An acceptor in a spherical valence band in an exchange field

The Luttinger parameters are γ₁ = 1 and γ₂ = γ₃ = 0.3. With spin-3/2 matrices J, in effective atomic units, H = 0.875p² − 0.3(p·J)² − J_z − 1/r. Enclose E, the lowest level with F_z = L_z + J_z = 5/2 and odd parity, in the 3D continuum.

Bounds are rounded outwards (lower ones down, upper ones up). Gaps and percentages come from the printed numbers.

The bands' inverse masses are 0.4 and 1.6. At p = 0 the states J_z = 3/2, 1/2, −1/2, −3/2 have energies −1.5, −0.5, 0.5 and 1.5, so the lowest edge is E₀ = −1.5. The kinetic energy is ½p·Gp for a 12×12 matrix G, whose symmetric choice has eigenvalues −0.2 (×4), 1.3 (×6) and 2.5 (×2). The momenta commute, so 0.6iε_abc J_c can be added to G_ab for free, which makes them 0.4 (×10) and 4 (×2).

The kinetic energy is at least 0.2p², and the sector's lowest Coulomb level has n = 2, so E ≥ −1/(2·0.4·2²) − 1.5 ≥ −1.8125. From above, the trial function r e^(−λr) with nℓ, m, spin = 2p, 1, 3/2 has ⟨H⟩ = 0.56λ² − 0.5λ − 1.5, and λ = 0.45 gives E ≤ −1.6116.

To prove E ≥ ε, show that H − ε has no negative eigenvalue. For a share t of the kinetic energy, write H − ε = [t(p² + λ²)/2 − 1/r] + W. The bracket is diagonal in the Sturmians, which are Coulomb functions with the common exponent λ and ⟨1/r⟩ = 1. Its entries are tλn − 1, with n = radial nodes + ℓ + 1, so only the first few are negative. W is a sum of squares ‖Xψ‖². Projecting each Xψ on a few Sturmians can only lower it, and leaves a finite matrix (Bazley–Fox).

Take t = 0.39, λ = 0.99 and ε = −1.6912, so that W = ½p·(G − 0.39)p + diag(0.0000805, 1.0000805, 2.0000805, 3.0000805). Drop the last term, which is positive. Let c₁ to c₆ be ψ's coefficients on (nℓ, m, spin) = (2p, 1, 3/2), (3p, 1, 3/2), (4p, 1, 3/2), (4f, 3, −1/2), (4f, 2, 1/2), (4f, 1, 3/2). The bracket is nonnegative on all others, and on these it gives
  −0.2278c₁² + 0.1583c₂² + 0.5444c₃² + 0.5444c₄² + 0.5444c₅² + 0.5444c₆².
Projected on n ≤ 3, the term in p·(G − t)p adds
  0.6028(c₁ + 0.002737c₂ − 0.3145c₃ + 0.8534c₄ − 0.6968c₅ + 0.3816c₆)²
  + 0.004945(c₂ + (√10/5)c₃ − (12√3/73)c₄ + (12√2/73)c₅ − 0.1273c₆)²
  + 0.002475(c₃)²
  + 0.01353(c₄ − (20√6/133)c₅ + (12√5/133)c₆)²
  + 0.009658(c₅ − 0.1266c₆)²
  + 0.007940(c₆)².
The sum has the diagonal 0.375, 0.163, 0.608, 0.997, 0.849, 0.641. Eliminating c₆ down to c₁ gives the pivots 0.641, 0.808, 0.814, 0.573, 0.163, 0.0076. With no negative pivots, E ≥ −1.6912.

Now every square is projected on n ≤ N + 1 and ℓ ≤ max ℓ + 1. The upper bound is Rayleigh–Ritz's on n ≤ N, with its own λ, and both are checked in interval arithmetic.
N | max ℓ | functions | λ | t | lower | upper | gap/binding | seconds, given λ
2 | 1 | 1 | 1 | 0.38 | −1.691 | −1.611 | 0.64 | 0.04
3 | 2 | 2 | 0.85 | 0.39 | −1.643 | −1.611 | 0.26 | 0.04
4 | 3 | 6 | 0.85 | 0.35 | −1.6294 | −1.6214 | 0.064 | 0.06
6 | 5 | 18 | 0.85 | 0.34 | −1.62462 | −1.62382 | 0.0064 | 0.06
8 | 6 | 34 | 1 | 0.24 | −1.624241 | −1.624079 | 0.0013 | 0.06
11 | 7 | 74 | 1.2 | 0.17 | −1.624180 | −1.6241623 | 1.4e-4 | 0.08
15 | 8 | 122 | 1.2 | 0.17 | −1.6241699 | −1.6241666 | 2.7e-5 | 0.08
21 | 9 | 242 | 1.5 | 0.11 | −1.62416814 | −1.624167904 | 1.9e-6 | 0.2
29 | 11 | 442 | 2 | 0.062 | −1.624167969 | −1.624167952 | 1.4e-7 | 0.7
The binding energy obeys 0.124167952 ≤ E₀ − E ≤ 0.124167969, and relative gaps use its lower end. The earlier lower bounds fall short of the best upper one by 152% (heaviest mass) and 54% (the worked projection).

Keeping only the lowest angular momenta, at N = 15 and the same λ, with t searched afresh:
max ℓ | its weight in ψ at N = 29 (uncertified) | lower | upper
1 | 0.9346 | −1.697 | −1.611
3 | 0.0628 | −1.6268 | −1.62334
5 | 0.0026 | −1.624231 | −1.624135

The best Ritz function's moments (uncertified), with the first trial's in brackets, are ⟨1/r⟩ ≈ 0.261 (0.225), ⟨r⟩ ≈ 4.91 (5.56), ⟨p²⟩ ≈ 0.305 (0.203), ⟨J_z⟩ ≈ 1.49 (1.50) and ⟨J_z²⟩ ≈ 2.24 (2.25).

Other levels, bounded the same way:
sector | level | lower | upper | level − E ≥ | ≤
F_z = 3/2, even | 1 | −2.15790 | −2.15782 | −0.53374 | −0.53365
F_z = 1/2, even | 1 | −1.57392 | −1.57385 | 0.05024 | 0.05032
F_z = 3/2, odd | 1 | −1.70531 | −1.70529 | −0.08115 | −0.08112

Varying the coefficient of −J_z:
coefficient of −J_z | E₀ | binding at least | at most
0 | 0 | 0.18292 | 0.18293
0.5 | −0.75 | 0.13016 | 0.13018
1 | −1.5 | 0.12416 | 0.12417
2 | −3 | 0.12084 | 0.12085
4 | −6 | 0.11909 | 0.11911